Electrons at fillings 1/4, 3/8 and 2/3 of the n = 2 Landau level, between two metal gates

Spin-polarized electrons on the infinite plane are confined to the n = 2 Landau level, with ν particles per flux quantum. Lengths are in magnetic lengths ℓ, and energies in e²/ℓ. Metal planes lie at distance 0.6 on both sides. The pair potential is v(r) = Σⱼ (−1)ʲ/√(r² + 1.44j²), summed over all integers j, with transform v̂(k) = 2π tanh(0.6k)/k. The level's form factor is F = 1 − x + (1/8)x², with x = k². We bound ε, the least interaction energy per particle less the uniform mean field, in this projected model.

Bounds are rounded outwards: lower ones and their terms down, and upper ones (the trial states' energies) up. Gaps and percentages come from the printed numbers.

The guiding centres Rⱼ have a structure factor s = ⟨|Σⱼ exp(ik·Rⱼ)|²⟩/N ≥ 0, averaged over angles and without the mean density's peak. Write x = k² and [f] = ∫s f exp(−x/2) dx. A particle has on average aₘ = 2ν − 2(−1)ᵐ + [Lₘ] ≥ 0 partners of relative angular momentum m, with Laguerre's Lₘ(x). The statistics make aₘ = 0 for even m. Pairs of holes can't be negative in number either, so aₘ ≥ 8 − 4/ν for odd m. With U = (1 − x + (1/8)x²)² v̂/(4π), ε = ε₀ + [U]/2, where ε₀ = −½∫U exp(−x/2) dx = −0.175663, rounded down. Since s ≥ 0, any W ≤ U has [W] ≤ [U]. A certificate is a W whose moment the constraints bound from below. Interval arithmetic proves each inequality for all x > 0.

Those are the pair constraints. For three-fermion operators O, ⟨O†O + OO†⟩ ≥ 0 gives matrix conditions on the same unknowns. T2 is for a pair with odd m and a hole with angular momentum j about it, up to some m + j. Its diagonal is aₘ/4 + [ψ] ≥ 1, where ψ = 2(i!/(i + l)!) xˡ Lᵢ⁽ˡ⁾(x)² exp(−x/2), i = min(m, j) and l = |m − j|. T1 is for three particles, up to some total angular momentum, and starts with 3a₁ + a₃ ≥ 16 − 16/(3ν).

ν = 1/4. Use T2 for m = 3 and j = 2, with ψ = (2/3)x(3 − 3x + (1/2)x²)² exp(−x/2). The optimum with pair constraints alone violates it, with a₃/4 + [ψ] = 0.922.
W = 0.0736L₀ + 0.0395L₂ + 0.015875L₃ + 0.0611L₄ + 0.009L₅ + 0.0103ψ = 0.199075 − 0.416025x + 0.543725x²/2 − 0.350275x³/6 + 0.1061x⁴/24 − 0.009x⁵/120 + 0.0103ψ ≤ U

x | 0.5 | 1 | 1.5 | 2 | 2.8 | 4 | 6.1 | 10
U | 0.07993 | 0.00420 | 0.01223 | 0.06101 | 0.1534 | 0.2084 | 0.03677 | 1.852
W | 0.05907 | 0.00192 | 0.01219 | 0.06083 | 0.1533 | 0.2072 | 0.03560 | 1.799

So [W] = 0.30895 − 0.39815ν + 0.0133a₃ + 0.009a₅ + 0.0103(a₃/4 + [ψ] − 1), and ε ≥ −0.17567 + 0.10470 = −0.07097.

ν = 3/8. Use T2 for m = 1 and j = 1, with ψ = 2(1 − x)² exp(−x/2). The optimum with pair constraints alone violates it, with a₁/4 + [ψ] = 0.851.
W = 0.0507L₀ + 0.00975L₁ + 0.0326L₂ + 0.052L₄ + 0.006L₅ + 0.039ψ = 0.15105 − 0.31295x + 0.4046x²/2 − 0.268x³/6 + 0.082x⁴/24 − 0.006x⁵/120 + 0.039ψ ≤ U

x | 0.5 | 1 | 1.5 | 2 | 4 | 6.4 | 10 | 15.3
U | 0.07993 | 0.00420 | 0.01223 | 0.06101 | 0.2084 | 0.01407 | 1.852 | 28.09
W | 0.05497 | −0.00090 | 0.01218 | 0.05878 | 0.1959 | 0.01334 | 1.794 | 28.06

So [W] = 0.2781 − 0.3021ν + 0.006a₅ + 0.039(a₁/4 + [ψ] − 1), and ε ≥ −0.17567 + 0.08240 = −0.09327.

ν = 2/3. Use T2 for m = 1 and j = 1, with ψ = 2(1 − x)² exp(−x/2). The optimum with pair constraints alone violates it, with a₁/4 + [ψ] = 0.974.
W = 0.0508L₀ + 0.009775L₁ + 0.0327L₂ + 0.0521L₄ + 0.0061L₅ + 0.0391ψ = 0.151475 − 0.314075x + 0.4063x²/2 − 0.2694x³/6 + 0.0826x⁴/24 − 0.0061x⁵/120 + 0.0391ψ ≤ U

x | 0.5 | 1 | 1.5 | 2 | 4 | 6.5 | 10 | 15
U | 0.07993 | 0.00420 | 0.01223 | 0.06101 | 0.2084 | 0.00854 | 1.852 | 25.27
W | 0.05505 | −0.00096 | 0.01218 | 0.05893 | 0.1962 | 0.00791 | 1.802 | 25.25

So [W] ≥ 0.088783 + 0.0061(a₅ − 2) + 0.0391(a₁/4 + [ψ] − 1), and ε ≥ −0.175663 + 0.044391 = −0.131272.

Upper bounds come from Hartree–Fock states. Uniform occupation gives νε₀, and each density wave adds its direct energy less its exchange. Laughlin's 1/p state has aₘ = 0 for m < p, so its energy is at most the largest that the constraints then allow. Two crystals that converged poorly are left out.

State | ν = 1/4 | ν = 3/8 | ν = 2/3
uniform occupation | −0.0439 | −0.0658 | −0.11710
stripes | −0.0575 (period 5.9) | −0.0804 (period 6.2) | −0.12434 (period 6.1)
triangular Wigner crystal | −0.0536 | – | –
triangular crystal of 2-particle bubbles | −0.0621 | −0.0796 | −0.12527 (of holes)
triangular crystal of 3-particle bubbles | −0.0547 | −0.0812 | −0.12484 (of holes)
triangular crystal of 4-particle bubbles | −0.0452 | −0.0769 | −0.12171 (of holes)
Laughlin fluid | −0.0189 (1/3 with quasiholes) | – | –
domains of Laughlin's 1/3 and 2/3 | – | −0.0489 | −0.10983

Optimized lower bounds follow, first from the pair constraints up to a given m, and last with one group of them left out.

Constraints | ν = 1/4 | ν = 3/8 | ν = 2/3 | Time
s ≥ 0 alone | −0.1757 | −0.1757 | −0.17567 | –
m ≤ 1 | −0.1757 | −0.1757 | −0.17567 | 0.08 s
m ≤ 3 | −0.1757 | −0.1757 | −0.17567 | 0.07 s
m ≤ 5 | −0.0726 | −0.0963 | −0.13214 | 0.04 s
m ≤ 7 | −0.0697 | −0.0956 | −0.13142 | 0.05 s
m ≤ 11 | −0.0693 | −0.0952 | −0.13116 | 0.06 s
m ≤ 15 | −0.0691 | −0.0952 | −0.13113 | 0.1 s
m ≤ 19 | −0.0690 | −0.0952 | −0.13112 | 0.1 s
pairs and T1 to 15 | −0.0690 | −0.0931 | −0.13112 | 0.2 s
pairs and T2 to 4 | −0.0690 | −0.0928 | −0.13098 | 0.1 s
pairs and T2 to 10 | −0.0685 | −0.0904 | −0.12974 | 0.3 s
pairs and T1 to 15 and T2 to 16 | −0.0680 | −0.0888 | −0.12931 | 0.8 s
m ≤ 19 without the statistics' zeros | −0.0695 | −0.0953 | −0.13132 | –
m ≤ 19 without aₘ ≥ 0 | −0.0843 | −0.0995 | −0.13112 | –
m ≤ 19 without hole pairs | – | – | −0.13502 | –

With gaps relative to the best trial state's gain over uniform occupation:
At ν = 1/4, −0.0680 ≤ ε ≤ −0.0621 (32%); T1 and T2 close 14% of the gap that pairs leave.
At ν = 3/8, −0.0888 ≤ ε ≤ −0.0812 (49%); T1 and T2 close 46% of the gap that pairs leave.
At ν = 2/3, −0.12931 ≤ ε ≤ −0.12527 (49%); T1 and T2 close 31% of the gap that pairs leave.

The first amplitudes at the relaxations' optima are uncertified, and 0 means under 0.0005.

m | 1 | 3 | 5 | 7
pseudopotential Vₘ | 0.0177 | 0.0251 | 0.0168 | 0.00210
ν = 1/4: aₘ with pair constraints | 0.40 | 0 | 0 | 1.45
with T1 and T2 | 0.51 | 0 | 0 | 1.76
in the best trial state | 1.00 | 0.05 | 0.28 | 0.75
ν = 3/8: aₘ with pair constraints | 1.38 | 0 | 0 | 4.50
with T1 and T2 | 1.36 | 0.50 | 0.20 | 3.28
in the best trial state | 1.52 | 0.75 | 0.79 | 1.30
ν = 2/3: aₘ with pair constraints | 2.52 | 2.00 | 2.00 | 3.69
with T1 and T2 | 2.60 | 2.12 | 2.00 | 3.61
in the best trial state | 2.52 | 2.19 | 2.54 | 2.81